Sharing the kinetic energy among the terms of the potential −0.25/√r + r³ + r⁴

In the continuum in three dimensions, H = −∇² + V(r) (ħ = 1, mass ½), with V(r) = −0.25/√r + r³ + r⁴. Bound the lowest level E for ℓ = 0, ℓ = 1 and ℓ = 3 by splitting H into three one-term problems. Errors, in brackets, are relative to the kinetic energy.

Bounds are rounded outwards (lower ones down, upper ones up), and the scaled levels ε are rounded down. Errors come from the printed numbers.

Give each term a share x of T = −∇². The lowest level of a sum is at least the sum of the lowest levels, which by scaling are 0.25^(4/3) ε/x^(1/3) for −0.25/√r, x^(3/5) ε for r³ and x^(2/3) ε for r⁴. Each ε is the level for coefficients of unit size. It depends on λ, where the centrifugal term is (λ² − ¼)/r². Validated node counts bound ε from below. The best shares make ⟨T⟩ equal in the pieces' own ground states. Next, λ²/r² can have its own shares y, so that a piece's kinetic part is proportional to x(−d²/dr² − 1/(4r²)) + yλ²/r², and its own λ is λ√(y/x). The best y make the pieces agree on ⟨1/r²⟩ too. Moments are uncertified, as is a piece's slack, which is its energy in the true state minus its lowest level. Errors are measured from the middle of the true level's interval.

For ℓ = 0, λ = 0.5, and the true level has 4.39600 < E < 4.39601, ⟨T⟩ ≈ 3.03 and ⟨1/r²⟩ ≈ 3.75. With ε = −0.438042, 3.45056 and 3.79967, equal shares give −0.099 + 1.785 + 1.827, or E ≥ 3.51 (29%), and ⟨T⟩ ≈ 0.0995, 3.21 and 3.65. Shares 0.0257, 0.387 and 0.5873 give −0.2338 + 1.9522 + 2.6647, or E ≥ 4.383 (0.43%), with ⟨T⟩ ≈ 3.03, 3.03 and 3.02, and ⟨1/r²⟩ ≈ 5.38, 3.81 and 3.65. With both kinds of share:
term | x | y | own λ | ε | level | ⟨1/r²⟩ | share of slack
−0.25/√r | 0.015 | 0.0478 | 0.89256 | −0.358851 | −0.22916 | 3.76 | 70%
r³ | 0.38 | 0.397 | 0.51106 | 3.47943 | 1.94706 | 3.76 | 14%
r⁴ | 0.605 | 0.5552 | 0.47898 | 3.73552 | 2.67211 | 3.76 | 16%
This sums to E ≥ 4.3900 (0.20%), so y removes 54% of the error. The radial function exp(−½(r/b)²) has ⟨H⟩ ≈ 1.5/b² − 0.255691/√b + 2.25676b³ + 3.75b⁴. At b = 0.701 that is 3.05250 − 0.30539 + 0.77739 + 0.90553, so E ≤ 4.431 (1.2%). The radial function exp(−½(r/b)^2.3) has ⟨H⟩ ≈ 1.87443/b² − 0.266704/√b + 1.60458b³ + 2.32226b⁴. At b = 0.787 that is 3.02635 − 0.30064 + 0.78214 + 0.89086, so E ≤ 4.3988 (0.092%).

For ℓ = 1, λ = 1.5, and the true level has 8.37938 < E < 8.37939, ⟨T⟩ ≈ 5.55 and ⟨1/r²⟩ ≈ 1.40. With ε = −0.286611, 6.19185 and 7.10844, equal shares give −0.065 + 3.203 + 3.417, or E ≥ 6.55 (33%), and ⟨T⟩ ≈ 0.0651, 5.77 and 6.83. Shares 0.0119, 0.366 and 0.6221 give −0.19771 + 3.38773 + 5.18021, or E ≥ 8.3702 (0.17%), with ⟨T⟩ ≈ 5.54, 5.55 and 5.55, and ⟨1/r²⟩ ≈ 1.74, 1.43 and 1.38. With both kinds of share:
term | x | y | own λ | ε | level | ⟨1/r²⟩
−0.25/√r | 0.0049 | 0.0168 | 2.7775 | −0.209268 | −0.19404 | 1.40
r³ | 0.35 | 0.378 | 1.5588 | 6.3605 | 3.38791 | 1.40
r⁴ | 0.6451 | 0.6052 | 1.4529 | 6.94217 | 5.18298 | 1.40
This sums to E ≥ 8.3768 (0.047%), so y removes 72% of the error. The radial function r exp(−½(r/b)^2.3) has ⟨H⟩ ≈ 3.28111/b² − 0.226049/√b + 2.98657b³ + 4.95635b⁴. At b = 0.769 that is 5.54840 − 0.25777 + 1.35816 + 1.73327, so E ≤ 8.3821 (0.049%).

For ℓ = 3, λ = 3.5, and the true level has 17.51827 < E < 17.51828, ⟨T⟩ ≈ 11.4 and ⟨1/r²⟩ ≈ 0.700. With ε = −0.184006, 12.2734 and 14.9234, equal shares give −0.04 + 6.35 + 7.17, or E ≥ 13.4 (36%), and ⟨T⟩ ≈ 0.0418, 11.4 and 14.3. Shares 0.00496, 0.334 and 0.66104 give −0.16993 + 6.35642 + 11.32451, or E ≥ 17.5110 (0.064%), with ⟨T⟩ ≈ 11.4, 11.4 and 11.4, and ⟨1/r²⟩ ≈ 0.793, 0.708 and 0.695. With both kinds of share:
term | x | y | own λ | ε | level | ⟨1/r²⟩
−0.25/√r | 0.0017 | 0.00596 | 6.5534 | −0.127102 | −0.16772 | 0.700
r³ | 0.31 | 0.342 | 3.6762 | 12.8389 | 6.35836 | 0.700
r⁴ | 0.6883 | 0.65204 | 3.4066 | 14.5288 | 11.32613 | 0.700
This sums to E ≥ 17.5167 (0.014%), so y removes 78% of the error. The radial function r³ exp(−½(r/b)^2.4) has ⟨H⟩ ≈ 6.897402/b² − 0.196737/√b + 5.426196b³ + 10.35466b⁴. At b = 0.777 that is 11.42467 − 0.22319 + 2.54541 + 3.77416, so E ≤ 17.5211 (0.025%).